One electron on the bare nuclei of C₂H₃FO (SMILES CC(=O)F)

The 7 nuclei of C₂H₃FO are fixed by this idealized Z-matrix, in bohr and degrees:
C1
C2 C1 2.8
O3 C2 2.3 C1 125
F4 C2 2.55 C1 118 O3 180
H5 C1 2.05 C2 109 O3 80
H6 C1 2.05 C2 110 O3 −40
H7 C1 2.05 C2 109 O3 −160
One nonrelativistic electron in ℝ³ has H = −½Δ − Σ Zᵢ/rᵢ in atomic units. We enclose the deepest levels of this ion, C₂H₃FO³¹⁺.

Bounds are rounded outwards (lower ones down, upper ones up). Percentages come from the printed numbers.

Near a nucleus Z, the other 6 attract by Φ + U₁ + U₂ + …, where the multipole Uₗ has the angular mean square (Mₗrˡ)²/(2l+1), so M₁ is the field. Its 1s level should be near e = −Z²/2 − Φ. Distances are shown rounded, but all sums use them unrounded.
C1: Φ = 6/2.8 + 8/4.53 + 9/4.59 + 3×1/2.05 ≈ 7.334, so e ≈ −25.334. The fields, 0.77 from C2, 0.43 from F4, 0.39 from O3, 0.24 from H5 and 2 more, combine to M₁ = 1.26; M₂ = 0.282 and M₃ = 0.216.
C2: Φ = 6/2.8 + 8/2.3 + 9/2.55 + 2×1/3.97 + 1/3.996 ≈ 9.904, so e ≈ −27.904. The fields, 1.5 from O3, 1.4 from F4, 0.77 from C1, 0.063 from H5 and 2 more, combine to M₁ = 0.587; M₂ = 0.790 and M₃ = 0.484.
O3: Φ = 6/4.53 + 6/2.3 + 9/4.14 + 1/5.38 + 1/4.99 + 1/6.09 ≈ 6.659, so e ≈ −38.659. The fields, 1.1 from C2, 0.53 from F4, 0.29 from C1, 0.040 from H6 and 2 more, combine to M₁ = 1.90; M₂ = 0.612 and M₃ = 0.226.
F4: Φ = 6/4.59 + 6/2.55 + 8/4.14 + 1/5.67 + 1/6.12 + 1/4.73 ≈ 6.146, so e ≈ −46.646. The fields, 0.92 from C2, 0.47 from O3, 0.29 from C1, 0.045 from H7 and 2 more, combine to M₁ = 1.64; M₂ = 0.476 and M₃ = 0.155.

Cutting space into disjoint balls and their exterior, with Neumann conditions, lowers every level. For a nucleus alone in a ball of radius d, the slopes of hydrogen's regular s and p solutions at Zd give floors, in units of Z²: F (d = 1.2) has its first two levels above −0.501×81 and −0.136×81; O (d = 1) has its first two levels above −0.501×64 and −0.159×64; C (d = 0.8) has its first two levels above −0.509×36 and −0.193×36; H (d = 0.6) has no level under −2.557. In C2's ball the others attract by at most Σ Z/(distance − 0.8) ≈ 6/2 + 8/1.5 + 9/1.75 + 2×1/3.17 + 1/3.20, which rounds up to 14.5. The exterior's potential is harmonic, so it is lowest on some ball's surface. For each ball, here are that attraction, the floors under its first two levels, and the floor under the potential on its surface.
ball | others | first | second | surface
C1 | 10.0 | −28.4 | −17.0 | −17.5
C2 | 14.5 | −32.9 | −21.5 | −22.0
O3 | 9.9 | −42.0 | −20.1 | −17.9
F4 | 9.7 | −50.3 | −20.8 | −17.2
H7 (the worst H) | 10.3 | −12.9 | – | −12.0
So at most 4 levels lie under ρ = −22, set by C2's surface, and the ground energy is at least −50.3, against −512 for the united atom.

With that count, Temple's lower bound lies about σ²/(−22 − e) under the energy of a trial function with variance σ². A plain 1s has σ² ≈ M₁²/Z² + 9M₂²/2Z⁴ + 45M₃²/Z⁶. The factor 1 + Σ Uₗ(1/(lZ²) + r/((l+1)Z)), over l ≤ L, cancels those multipoles and gains about 9M₁²/4Z⁴ + 15M₂²/2Z⁶ + 525M₃²/8Z⁸.
C1: σ² ≈ 1.26²/36 + 0.282²/288 + 0.216²/1037 ≈ 0.044, and with every remainder bounded it is at most 0.045, costing 0.045/3.33 = 0.014. Polarizing gains 0.0028 + 1.3×10⁻⁵ + 1.8×10⁻⁶, and leaves σ² ≤ 0.00061, 0.00015, 8.7×10⁻⁵ for L = 1, 2, 3.
C2: σ² ≈ 0.587²/36 + 0.790²/288 + 0.484²/1037 ≈ 0.012, and with every remainder bounded it is at most 0.013, costing 0.013/5.90 = 0.0022. Polarizing gains 0.00060 + 0.00010 + 9.2×10⁻⁶, and leaves σ² ≤ 0.0027, 0.00033, 4.2×10⁻⁵ for L = 1, 2, 3.
O3: σ² ≈ 1.90²/64 + 0.612²/910 + 0.226²/5825 ≈ 0.057, and with every remainder bounded it is at most 0.058, costing 0.058/16.7 = 0.0035. Polarizing gains 0.0020 + 1.1×10⁻⁵ + 2.0×10⁻⁷, and leaves σ² ≤ 0.00061, 4.7×10⁻⁵, 3.3×10⁻⁵ for L = 1, 2, 3.
F4: σ² ≈ 1.64²/81 + 0.476²/1458 + 0.155²/11810 ≈ 0.033, and with every remainder bounded it is at most 0.034, costing 0.034/24.6 = 0.0014. Polarizing gains 0.00092 + 3.2×10⁻⁶ + 3.7×10⁻⁸, and leaves σ² ≤ 0.00021, 9.5×10⁻⁶, 6.7×10⁻⁶ for L = 1, 2, 3.

Lehmann's method treats the 4 functions together: if (H−λ)(H−ρ) is negative on the span of m of them, m levels lie between λ and ρ. Terms between sites are bounded by Cauchy–Schwarz. This and Ritz's upper bounds take 0.4 s of interval arithmetic. The table has each level's enclosure without polarization, its widths before rounding as L grows, and the best enclosure.
level | near | L=0 | widths at L=1, 2, 3 | best | width/Φ
1 | F4 | [−46.6470, −46.6455] | 8×10⁻⁶, 3×10⁻⁷, 2×10⁻⁷ | [−46.6464976, −46.6464973] | 5×10⁻⁶%
2 | O3 | [−38.6624, −38.6589] | 4×10⁻⁵, 3×10⁻⁶, 2×10⁻⁶ | [−38.660940, −38.660937] | 5×10⁻⁵%
3 | C2 | [−27.9064, −27.9042] | 0.0004, 6×10⁻⁵, 8×10⁻⁶ | [−27.904965, −27.904955] | 0.0001%
4 | C1 | [−25.348, −25.334] | 0.0002, 4×10⁻⁵, 2×10⁻⁵ | [−25.33700, −25.33697] | 0.0004%

The C levels spread over at least 2.56, from C2 up to C1. To more digits C1's e is in [−25.3342032, −25.3342031], so level 4 lies between 0.00276 and 0.00280 below it. The balls' −50.3 was 7.8% too low.